Seven quantum particles joined as a network of 11 bonds: bounds from springs

Seven distinguishable particles of mass 1, except that number 2 has mass 10, move in the three-dimensional continuum at zero total momentum. They are bonded along 12, 13, 15, 17, 23, 34, 35, 36, 45, 56, 67, and H = Σpᵢ²/2mᵢ + Σ_bonds v(r), with ħ = 1. Bound the ground-state energy E for v = −1/r and v = r.

Bounds are rounded outwards (lower ones down, upper ones up), and the constants in their formulas in the safe direction. Percentages come from the printed numbers.

If the kinetic energy is at least Σap², with each p conjugate to its bond, then E is at least the sum of the lowest levels e(a) of ap² + v. The naive split divides each particle's 1/2m equally among its bonds. Any springs kr²/2 on the bonds give a split that wastes nothing: if their ground state has ⟨r²⟩ = (3/2)D on a bond, then a = kD²/2 and p = Σₗ⟨rₗ·r⟩pₗ/⟨r²⟩ (optimized Hall–Post). In the tables D, a and e are rounded down in turn, and sums count each bond of a row. For k = 1 the normal modes' z = ω² solve 10z⁶ − 202z⁵ + 1578z⁴ − 5985z³ + 11272z² − 9427z + 2416 = 0, and are 0.439, 1.49, 3.05, 3.62, 5.40, 6.21, so Σω = ΣD ≈ 10.35.
bonds | naive a | D | a
12 | 1/8 + 1/40 = 3/20 | 0.70527 | 0.24870
13 | 1/8 + 1/10 = 9/40 | 0.88671 | 0.39312
15 | 1/8 + 1/8 = 1/4 | 0.94103 | 0.44276
17 | 1/8 + 1/4 = 3/8 | 1.09293 | 0.59724
23 | 1/40 + 1/10 = 1/8 | 0.67725 | 0.22933
34 | 1/10 + 1/4 = 7/20 | 1.03943 | 0.54020
35 | 1/10 + 1/8 = 9/40 | 0.86327 | 0.37261
36 | 1/10 + 1/6 = 4/15 | 0.95982 | 0.46062
45 | 1/4 + 1/8 = 3/8 | 1.06368 | 0.56570
56 | 1/8 + 1/6 = 7/24 | 0.99146 | 0.49149
67 | 1/6 + 1/4 = 5/12 | 1.12509 | 0.63291

For v = −1/r, scaling gives e(a) = −0.25/a. The best springs obey k ∝ 1/D^(3/2), solved by iteration (0.06 s) and rounded.
bond | naive e | e at k = 1 | tuned k | D | a | e
12 | −1.6667 | −1.0053 | 0.91 | 0.8395 | 0.3206 | −0.7798
13 | −1.1112 | −0.6360 | 0.53 | 1.2099 | 0.3879 | −0.6445
15 | −1.0000 | −0.5647 | 0.4 | 1.4575 | 0.4248 | −0.5886
17 | −0.6667 | −0.4186 | 0.22 | 2.1667 | 0.5164 | −0.4842
23 | −2.0000 | −1.0902 | 1 | 0.7889 | 0.3111 | −0.8037
34 | −0.7143 | −0.4628 | 0.27 | 1.9035 | 0.4891 | −0.5112
35 | −1.1112 | −0.6710 | 0.44 | 1.3573 | 0.4052 | −0.6170
36 | −0.9375 | −0.5428 | 0.33 | 1.6515 | 0.4500 | −0.5556
45 | −0.6667 | −0.4420 | 0.24 | 2.0367 | 0.4977 | −0.5024
56 | −0.8572 | −0.5087 | 0.29 | 1.7979 | 0.4687 | −0.5334
67 | −0.6000 | −0.3951 | 0.19 | 2.3922 | 0.5436 | −0.4599
Summing over bonds gives E ≥ −11.3315 (naive), −6.7372 (k = 1) and −6.4803 (tuned k). Parabolas α + 0.363 kr²/2 that touch v lie above it, so envelope theory gives Σα + (3/2)Σω ≤ −8.6404 + 9.5622 × √0.363, and E ≤ −2.8792. A Gaussian with variances sD has ⟨H⟩ ≤ 2.3906/s − 7.2514/√s, so E ≤ −5.4989 at s = 0.435. Write it as exp(−ρ²/4s). Any function of this hyperradius ρ sees at most −0.53125∇² − 29.462/ρ in 18 dimensions, the operator that reproduces those terms, so E ≤ −5.6536.
Thus −6.4803 ≤ E ≤ −5.6536. Relative to the best upper bound, the three splits fall short by 100%, 19% and 15%, and the envelope misses by 49%. Tuning the springs closes 24% of the gap left at k = 1.

For v = r, scaling gives e(a) ≥ 2.3381 a^(1/3). The best springs obey k ∝ 1/√D, solved by iteration (0.07 s) and rounded.
bond | naive e | e at k = 1 | tuned k | D | a | e
12 | 1.242 | 1.47035 | 0.98 | 0.73326 | 0.26345 | 1.49886
13 | 1.422 | 1.71279 | 0.86 | 0.95424 | 0.39154 | 1.71049
15 | 1.472 | 1.78204 | 0.82 | 1.03294 | 0.43745 | 1.77489
17 | 1.686 | 1.96900 | 0.75 | 1.24501 | 0.58126 | 1.95128
23 | 1.169 | 1.43114 | 1 | 0.70038 | 0.24526 | 1.46354
34 | 1.647 | 1.90420 | 0.77 | 1.17166 | 0.52852 | 1.89038
35 | 1.422 | 1.68247 | 0.86 | 0.94558 | 0.38447 | 1.70013
36 | 1.504 | 1.80569 | 0.81 | 1.06526 | 0.45958 | 1.80433
45 | 1.686 | 1.93371 | 0.76 | 1.20755 | 0.55410 | 1.92040
56 | 1.550 | 1.84516 | 0.79 | 1.11169 | 0.48816 | 1.84098
67 | 1.746 | 2.00744 | 0.74 | 1.29418 | 0.61971 | 1.99339
Summing over bonds gives E ≥ 16.546 (naive), 19.54399 (k = 1) and 19.54867 (tuned k). Parabolas α + 0.968 kr²/2 that touch v lie above it, so envelope theory gives Σα + (3/2)Σω ≤ 6.904 + 14.029 × √0.968, and E ≤ 20.707. A Gaussian with variances sD has ⟨H⟩ ≤ 3.5072/s + 17.841 √s, so E ≤ 19.606 at s = 0.537. Functions of its hyperradius see at most −0.77938∇² + 4.2640 ρ in 18 dimensions, so E ≤ 19.593.
Thus 19.54867 ≤ E ≤ 19.593. Relative to the best upper bound, the three splits fall short by 16%, 0.25% and 0.23%, and the envelope misses by 5.7%. Tuning the springs closes 10% of the gap left at k = 1.